Order of two Bloch levels at Z in a tetragonal lattice with space group P4̄b2

A particle in the infinite continuum has H = −∇² + V, with

V = −0.4 C₁ + 0.5 C₂ − 0.1 C₃ + 0.2 C₄
C₁ = cos z
C₂ = cos x cos y cos z
C₃ = cos 2x sin z − cos 2y sin z
C₄ = sin 2x sin y − sin x sin 2y

The coordinates are the phases bᵢ·r of the cell's reciprocal basis, so ∇² = ∂x² + ∂y² + 0.25∂z², with energies in units of ħ²b₁²/2m. Reciprocal vectors G = (h, j, l) have integer entries, and |G|² = h² + j² + 0.25l².

At Bloch vector k = (0, 0, 1/2), sector A is even under (x, y, z) → (−x + π, y + π, z) and (−y + π, −x + π, −z). Sector B is even under (−x + π, y + π, z), and odd under (−y + π, −x + π, −z). Bound their lowest levels, E_A and E_B, and Δ = E_B − E_A.

Bounds are rounded outwards (lower ones down, upper ones up). Percentages, and bounds on Δ for this V, come from the printed numbers.

Term by term V ≥ −(0.4×1 + 0.5×1 + 0.1×2 + 0.2×2) = −1.5, and subdividing the cell proves V ≥ v = −0.952.

Sector A has symmetrized waves of kinetic energy 0.0625, 0.5625, 1.5625, …, of which eleven are needed.

function | kinetic energy t | mean square
f₁ = cos(z/2) | 0.0625 | 1/2
f₂ = cos(3z/2) | 0.5625 | 1/2
f₃ = cos(5z/2) | 1.5625 | 1/2
f₄ = cos x cos y cos(z/2) | 2.0625 | 1/8
f₅ = cos x cos y cos(3z/2) | 2.5625 | 1/8
f₆ = cos x cos y cos(5z/2) | 3.5625 | 1/8
f₇ = cos 2x sin(z/2) − cos 2y sin(z/2) | 4.0625 | 1/2
f₈ = cos 2x sin(3z/2) − cos 2y sin(3z/2) | 4.5625 | 1/2
f₉ = sin 2x sin y cos(z/2) − sin x sin 2y cos(z/2) | 5.0625 | 1/4
f₁₀ = sin 2x sin y cos(3z/2) − sin x sin 2y cos(3z/2) | 5.5625 | 1/4
f₁₁ = cos 2x sin(5z/2) − cos 2y sin(5z/2) | 5.5625 | 1/2

C₁f₁ = (1/2) f₁ + (1/2) f₂
C₂f₁ = (1/2) f₄ + (1/2) f₅
C₃f₁ = (1/2) f₇ + (1/2) f₈
C₄f₁ = f₉
Vf₁ = −0.2 f₁ − 0.2 f₂ + 0.25 f₄ + 0.25 f₅ − 0.05 f₇ − 0.05 f₈ + 0.2 f₉
C₁f₂ = (1/2) f₁ + (1/2) f₃
C₂f₂ = (1/2) f₄ + (1/2) f₆
C₃f₂ = −(1/2) f₇ + (1/2) f₁₁
C₄f₂ = f₁₀
Vf₂ = −0.2 f₁ − 0.2 f₃ + 0.25 f₄ + 0.25 f₆ + 0.05 f₇ + 0.2 f₁₀ − 0.05 f₁₁

So f₁ has energy θ = 0.0625 − 0.2 = −0.1375, and squared couplings (after normalization) w₂ = 0.2² = 0.04, w₄ = 0.25²/4 = 0.015625, w₅ = 0.25²/4 = 0.015625, w₇ = 0.05² = 0.0025, w₈ = 0.05² = 0.0025 and w₉ = 0.2²/2 = 0.02. Orthogonal to f₁ and f₂, H ≥ t + v ≥ 1.5625 − 0.952 = 0.6105. So E = −0.226 is a lower bound if the Schur complement of H − E on f₁ and f₂ is nonnegative. Each other function lowers that by at most the product of its couplings over t + v − E, which leaves 1/2 × [[a, b], [b, c]], with
a = 0.0885 − 0.015625/1.3365 − 0.015625/1.8365 − 0.0025/3.3365 − 0.0025/3.8365 − 0.02/4.3365 ≥ 0.0622
c = 0.7885 − 0.04/0.8365 − 0.015625/1.3365 − 0.015625/2.8365 − 0.0025/3.3365 − 0.0225/4.8365 ≥ 0.718
|b| = |−0.2 − 0.015625/1.3365 + 0.0025/3.3365| ≤ 0.211
As a > 0 and ac ≥ b², E_A ≥ −0.226. From above, f₁ + u f₂ has energy (−0.1375 − 0.4 u + 0.5625 u²)/(1 + u²), and u = 0.27 gives E_A ≤ −0.190.

Sector B starts at t = 0.0625, 0.5625, 1.5625, …, of which eleven are needed.

function | t | mean square
g₁ = sin(z/2) | 0.0625 | 1/2
g₂ = sin(3z/2) | 0.5625 | 1/2
g₃ = sin(5z/2) | 1.5625 | 1/2
g₄ = cos x cos y sin(z/2) | 2.0625 | 1/8
g₅ = cos x cos y sin(3z/2) | 2.5625 | 1/8
g₆ = cos x cos y sin(5z/2) | 3.5625 | 1/8
g₇ = cos 2x cos(z/2) − cos 2y cos(z/2) | 4.0625 | 1/2
g₈ = cos 2x cos(3z/2) − cos 2y cos(3z/2) | 4.5625 | 1/2
g₉ = sin 2x sin y sin(z/2) − sin x sin 2y sin(z/2) | 5.0625 | 1/4
g₁₀ = sin 2x sin y sin(3z/2) − sin x sin 2y sin(3z/2) | 5.5625 | 1/4
g₁₁ = cos 2x cos(5z/2) − cos 2y cos(5z/2) | 5.5625 | 1/2

C₁g₁ = −(1/2) g₁ + (1/2) g₂
C₂g₁ = −(1/2) g₄ + (1/2) g₅
C₃g₁ = (1/2) g₇ − (1/2) g₈
C₄g₁ = g₉
Vg₁ = 0.2 g₁ − 0.2 g₂ − 0.25 g₄ + 0.25 g₅ − 0.05 g₇ + 0.05 g₈ + 0.2 g₉
C₁g₂ = (1/2) g₁ + (1/2) g₃
C₂g₂ = (1/2) g₄ + (1/2) g₆
C₃g₂ = (1/2) g₇ − (1/2) g₁₁
C₄g₂ = g₁₀
Vg₂ = −0.2 g₁ − 0.2 g₃ + 0.25 g₄ + 0.25 g₆ − 0.05 g₇ + 0.2 g₁₀ + 0.05 g₁₁

Here θ = 0.0625 + 0.2 = 0.2625, and w₂ = 0.2² = 0.04, w₄ = 0.25²/4 = 0.015625, w₅ = 0.25²/4 = 0.015625, w₇ = 0.05² = 0.0025, w₈ = 0.05² = 0.0025 and w₉ = 0.2²/2 = 0.02. Keeping g₁ and g₂, with E = 0.124 below 1.5625 − 0.952:
a = 0.1385 − 0.015625/0.9865 − 0.015625/1.4865 − 0.0025/2.9865 − 0.0025/3.4865 − 0.02/3.9865 ≥ 0.1055
c = 0.4385 − 0.04/0.4865 − 0.015625/0.9865 − 0.015625/2.4865 − 0.0025/2.9865 − 0.0225/4.4865 ≥ 0.3283
|b| = |−0.2 + 0.015625/0.9865 − 0.0025/2.9865| ≤ 0.185
As a > 0 and ac ≥ b², E_B ≥ 0.124. From above, g₁ + u g₂ has energy (0.2625 − 0.4 u + 0.5625 u²)/(1 + u²), and u = 0.5 gives E_B ≤ 0.163.

So far 0.314 ≤ Δ ≤ 0.389, which already puts A lower. Now let P project on a sector's n functions of least kinetic energy, listed above or not. Ritz's upper bound ignores the rest. Schur's lower bound keeps the couplings to them, but lowers V to −0.952 among them. Aronszajn's lowers W = V + 0.952 ≥ 0 to WP(PWP)⁻¹PW, and also bounds the second level, which Temple's inequality needs.

sector | n | Ritz (upper) | Schur | Aronszajn | Temple | (upper − best lower)/splitting | time
A | 1 | −0.13 | −0.51 | −0.47 | −1.14 | 95% | 5 ms
A | 3 | −0.192 | −0.225 | −0.223 | −0.278 | 8.6% | 4 ms
A | 7 | −0.2111 | −0.2173 | −0.2171 | −0.2447 | 1.7% | 5 ms
A | 19 | −0.216396 | −0.216434 | −0.216434 | −0.216807 | 0.011% | 6 ms
A | 45 | −0.2164217 | −0.2164311 | −0.2164311 | −0.2165764 | 0.0026% | 11 ms
A | 100 | −0.21643072 | −0.21643074 | −0.21643074 | −0.21643102 | 5.6×10⁻⁶% | 29 ms
B | 1 | 0.27 | −0.45 | −0.42 | −4.08 | 192% | 5 ms
B | 3 | 0.157 | 0.135 | 0.136 | 0.041 | 5.8% | 5 ms
B | 7 | 0.1484 | 0.1412 | 0.1413 | 0.0885 | 2.0% | 6 ms
B | 19 | 0.142719 | 0.142663 | 0.142664 | 0.141938 | 0.015% | 7 ms
B | 45 | 0.1426746 | 0.1426700 | 0.1426701 | 0.1425465 | 0.0013% | 11 ms

Hence 0.35910082 ≤ Δ ≤ 0.35910534, and A is lower. Among all the levels at this k (uncertified), E_A is band 1 and E_B is band 2.

First-order perturbation theory gives Δ = 0.4. Second order gives −0.1375 − 0.04/0.5 − 0.015625/2 − 0.015625/2.5 − 0.0025/4 − 0.0025/4.5 − 0.02/5 ≈ −0.237 for A, which is provably too low, by about 5.7% of |Δ|. For B it gives 0.2625 − 0.04/0.5 − 0.015625/2 − 0.015625/2.5 − 0.0025/4 − 0.0025/4.5 − 0.02/5 ≈ 0.163, which is provably too high, by about 5.7% of |Δ|.

With λV in place of V, second order predicts Δ ≈ 0.4 λ.

λ | predicted | certified Δ
−1 | −0.400 | [−0.360, −0.359]
0.25 | 0.100 | [0.0992, 0.0993]
0.5 | 0.200 | [0.193, 0.194]
1 | 0.400 | [0.359, 0.360]
2 | 0.800 | [0.604, 0.605]
4 | 1.60 | [0.974, 0.975]